Contact forces on a line: energy bounds for AABBC with masses 2 : 1 : 6

Particles on a continuous line, at zero total momentum, have H = Σpᵢ²/2mᵢ − Σgᵢⱼ δ(xᵢ − xⱼ), with ħ = 1, masses m_A = 2, m_B = 1 and m_C = 6, and couplings g_AA = 1, g_AB = 4, g_AC = 2, g_BB = 1 and g_BC = 1. Like particles are bosons. Bound the bottom E of the spectrum of AABBC, and test its stability.

Bounds given as decimals are rounded outwards (lower ones down, upper ones up), and decimal values of ε down. Percentages come from the printed numbers.

Pairs. If the kinetic energy is shared out as Σaᵢⱼpᵢⱼ², with pᵢⱼ conjugate to xᵢ − xⱼ, each attractive pair contributes at least −g²/4a. With μ the reduced mass, the naive a = 1/(8μ) drops the pairs' overall motion, and Hall and Post's a = (mᵢ + mⱼ)/(2μΣm) does not. Their optimized version also mixes spectators' momenta into each pᵢⱼ (particles are numbered alphabetically). Percentages are gaps to the best upper bound, relative to its size.
The attractive pairs AA, AB, AC, BB and BC get a = (1/8, 3/16, 1/12, 1/4, 7/48) and E ≥ −2 + 4 × (−64/3) + 2 × (−12) − 1 + 2 × (−12/7) = −2431/21 (134%), or a = (1/6, 3/16, 2/9, 1/6, 49/144) and E ≥ −3/2 + 4 × (−64/3) + 2 × (−9/2) − 3/2 + 2 × (−36/49) ≥ −98.81 (99%). With p₁₂ = (p₁ − p₂)/2, p₁₃ = (p₁ − p₃)/2 + (4/43)p₂ + (8/43)p₄ + (7/43)p₅, p₁₅ = (p₁ − p₅)/2 − (1/8)p₂ − (1/56)(p₃ + p₄), p₃₄ = (p₃ − p₄)/2 and p₃₅ = (p₃ − p₅)/2 − (5/28)(p₁ + p₂) − (17/84)p₄, the shares can be a = (0.09715, 0.4117, 0.1665, 0.1223, 0.1039), rounded down, and E ≥ −60.31 (22%).

Orderings. Cut space into the orderings of the particles, and split each contact's g into shares y and y′ for the two orderings that meet there. In one ordering, give the particles numbers u that step up by y from left to right. Completing the squares |∂ᵢΨ + 2mᵢuᵢΨ|², with Σmu shifted to 0, absorbs those shares and leaves the energy ε = −2[Σmu² − (Σmu)²/Σm], so E ≥ min ε. One choice is y = g/2. Another is Barta's, 2mᵢuᵢ = −∂ᵢ ln ψ for ψ = exp(−Σκᵢⱼ|xᵢ − xⱼ|) with κ = μg, and then ε is ψ's local energy. Mirror images are counted together.
Here κ = 1 (AA), 8/3 (AB), 3 (AC), 1/2 (BB) and 6/7 (BC).
ordering | ε for y = g/2 | 2mu from ψ | its ε
AABBC | −1259/24 | −28/3, −22/3, 167/42, 209/42, 54/7 | −60.47
AABCB | −251/6 | −28/3, −22/3, 167/42, 6, 281/42 | −68.51
AACBB | −323/24 | −28/3, −22/3, 30/7, 239/42, 281/42 | −75.33
ABABC | −881/6 | −28/3, −19/14, −2, 209/42, 54/7 | −41.04
ABACB | −2099/24 | −28/3, −19/14, −2, 6, 281/42 | −49.08
ABBAC | −833/8 | −28/3, −19/14, −5/14, 10/3, 54/7 | −30.50
ABBCA | −899/24 | −28/3, −19/14, −5/14, 12/7, 28/3 | −44.79
ABCAB | −1139/24 | −28/3, −19/14, 0, 4, 281/42 | −49.08
ABCBA | −51 | −28/3, −19/14, 0, 19/14, 28/3 | −45.40
ACABB | −1043/24 | −28/3, −12/7, −4/3, 239/42, 281/42 | −61.04
ACBAB | −178/3 | −28/3, −12/7, 5/14, 4, 281/42 | −48.47
BAABC | −529/8 | −281/42, −4, −2, 209/42, 54/7 | −44.73
BAACB | −82/3 | −281/42, −4, −2, 6, 281/42 | −52.77
BABAC | −418/3 | −281/42, −4, −5/14, 10/3, 54/7 | −34.19
BACAB | −44 | −281/42, −4, 0, 4, 281/42 | −52.77
BBAAC | −1043/24 | −281/42, −239/42, 4/3, 10/3, 54/7 | −46.76
Halving is limited by ABABC, where u = (0, 2, 4, 6, 13/2) and E ≥ −2[651/2 − 55²/12] = −881/6 (196%). Barta's choice is limited by AACBB, and gives E ≥ −75.33 (52%).

Best shares. Maximizing min ε, with y + y′ ≥ g at each contact, is a convex problem, whose solution is rounded here. The last column compares its multipliers with the orderings' probabilities in the best one-term trial state, each rounded so that they add up to 1.
ordering | y | ε | probability
AABBC | 0.5, 3.12, 0.5, −1.11 | −50.18 | 0.034 / 0.034
AABCB | 0.5, 3.13, −0.99, 2.11 | −50.11 | 0.060 / 0.048
AACBB | 0.5, 1.73, 1.99, 0.5 | −50.22 | 0.070 / 0.053
ABABC | 1.49, 0.88, 2.46, −1.29 | −50.07 | 0.041 / 0.049
ABACB | 1.44, 0.87, 0.85, 2.29 | −49.99 | 0.072 / 0.071
ABBAC | 1.73, 0.5, 1.54, 0.03 | −49.99 | 0.040 / 0.053
ABBCA | 1.96, 0.5, 0.46, 1.97 | −50.06 | 0.050 / 0.053
ABCAB | 1.7, 0.7, 1.15, 2.07 | −50.05 | 0.087 / 0.083
ABCBA | 1.93, 0.54, 0.54, 1.93 | −49.98 | 0.028 / 0.029
ACABB | 1.7, 0.27, 2.64, 0.5 | −50.05 | 0.083 / 0.070
ACBAB | 1.86, 0.3, 1.36, 2.04 | −50.27 | 0.079 / 0.076
BAABC | 2.51, 0.5, 2.77, −1.33 | −50.23 | 0.062 / 0.071
BAACB | 2.56, 0.5, 1.04, 2.33 | −50.29 | 0.104 / 0.102
BABAC | 2.27, 1.04, 1.23, 0.14 | −50.15 | 0.061 / 0.077
BACAB | 2.3, 0.96, 0.96, 2.3 | −49.89 | 0.064 / 0.060
BBAAC | 0.5, 2.96, 0.5, 0.3 | −50.09 | 0.065 / 0.071
So E ≥ −50.29, and with six decimals in y, E ≥ −50.11 (1.1%, 0.1 s).

Upper bounds. The state exp(−Σ c × gap between neighbours) is continuous if each rate c depends only on the two groups that the gap separates, and an ordering then has weight Π1/c, as does its mirror image.
Barta's ψ has c = 28/3 (A|ABBC), 281/42 (B|AABC), 54/7 (C|AABB), 50/3 (AA|BBC), 449/42 (AB|ABC), 232/21 (AC|ABB), 260/21 (BB|AAC) and 533/42 (BC|AAB), and the weighted mean of its unrounded ε gives E ≤ −48.82. Rates (9.4, 6.5, 9.3, 16, 11, 12, 12, 13) give −49.34, and a sum of six such terms gives −49.55 (12 s).

Result. The same method bounds the fragments, whose energies are the break-up thresholds. For the whole cluster, −50.11 ≤ E ≤ −49.55. The thresholds obey E(AABB) ≥ −32.33, E(AABC) ≥ −26.81, E(ABBC) ≥ −20.82 and E(ABC) + E(AB) ≥ −16.12, and the rest are no lower than the last, so AABBC is stable by at least 17.